Gap of a deformed AKLT model on a decorated snub square lattice

Put a spin 5/2 on each vertex of degree 5 of the snub square lattice (the hubs), and 5 spins 1 along each edge. Ω is the valence-bond state with one spin-½ singlet on each bond, and with its amplitudes multiplied by √2/2 for each spin 1 in the state Sᶻ = 0. H sums, over neighbouring pairs, the projector on their states that never occur in Ω, which is its unique ground state. Bound the gap Δ on all large tori.

All bounds and ranges are rounded outwards (lower limits down, upper ones up). The percentage width comes from the printed bounds.

A star is a hub with ℓ sites on each leg. Its zero-energy states are labelled by a free spin ½ at the end of each leg. Their Gram matrix is the hub's symmetrizer, with each site multiplying its leg's σᶻ by −3/5 and σˣ, σʸ by −1/5. Normalized to mean 1, it has the eigenvalues
ℓ = 1: 2304/3125 (×10), 2528/3125 (×8), 2928/3125 (×2), 1.130 (×8), 1.292 (×2), 1456/625 (×2)
ℓ = 2: 0.9149 (×10), 0.9180 (×8), 0.9232 (×2), 1.075 (×8), 1.081 (×2), 1.449 (×2)

Neighbouring stars share 2ℓ − 5 sites. Let δ be the cosine of the least nonzero angle between their zero-energy spaces, which such Gram matrices determine. The projectors P on the stars' excited states obey {P,P′} ≥ −δ(P + P′), and other pairs commute. So ΣP has a gap of at least 1 − 5δ:
ℓ | shared sites b | (3/5)ᵇ, for comparison | δ ≤ | 1 − 5δ ≥ | seconds, including any work on the star's gap below
3 | 1 | 0.600 | 0.601 | −2.005 | 0.9
4 | 3 | 0.216 | 0.217 | −0.085 | 0.7
5 | 5 | 0.0778 | 0.0778 | 0.611 | 1

The star with ℓ = 1 can be diagonalized. Its lowest sectors:
Sᶻ | states | zero modes | next level ≥
1/2 | 216 | 10 | 0.2182
3/2 | 191 | 5 | 0.1368
5/2 | 147 | 1 | 0.0627
7/2 | 96 | 0 | 0.0221
9/2 | 51 | 0 | 0.2223
Longer legs are glued on one at a time, each sharing one site with the star. Parts with gaps e and e′, whose zero-energy spaces meet at cosine d, have a joint gap of at least [e + e′ − √((e − e′)² + 4ee′d²)]/2. A star's terms add up to at least eP, and no bond lies in more than two stars, so H ≥ (e/2)ΣP.
For ℓ = 5, a leg has e′ ≥ 0.2733. The steps have d ≤ 0.611, 0.601, 0.602, 0.595, 0.597 and leave e ≥ 0.0134, 0.0084, 0.00529, 0.00339, 0.00217. So Δ ≥ 0.00217 × 0.611/2 ≥ 0.000662.

Upper bound. Act on Ω with Σ(−1)ⁱuᵢOᵢ over the spins 1 of one edge, which by symmetry gives a state orthogonal to it. On that edge and its two hubs, Ω is an unknown mixture within 25 zero-energy states, so the trial energy lies between the extreme eigenvalues of a problem of that size:
O | u | trial energy
Sᶻ | 1, 1, 1, 1, 1 | 0.129 to 0.212
Sᶻ | 4, 2, 5, 2, 4 | 0.124 to 0.21
S⁺ | 1, 1, 1, 1, 1 | 0.574 to 0.631
S⁺ | 5, 3, 5, 3, 5 | 0.566 to 0.637

So the model is gapped, with 0.000662 ≤ Δ ≤ 0.21, a width of 99.7% of the upper bound.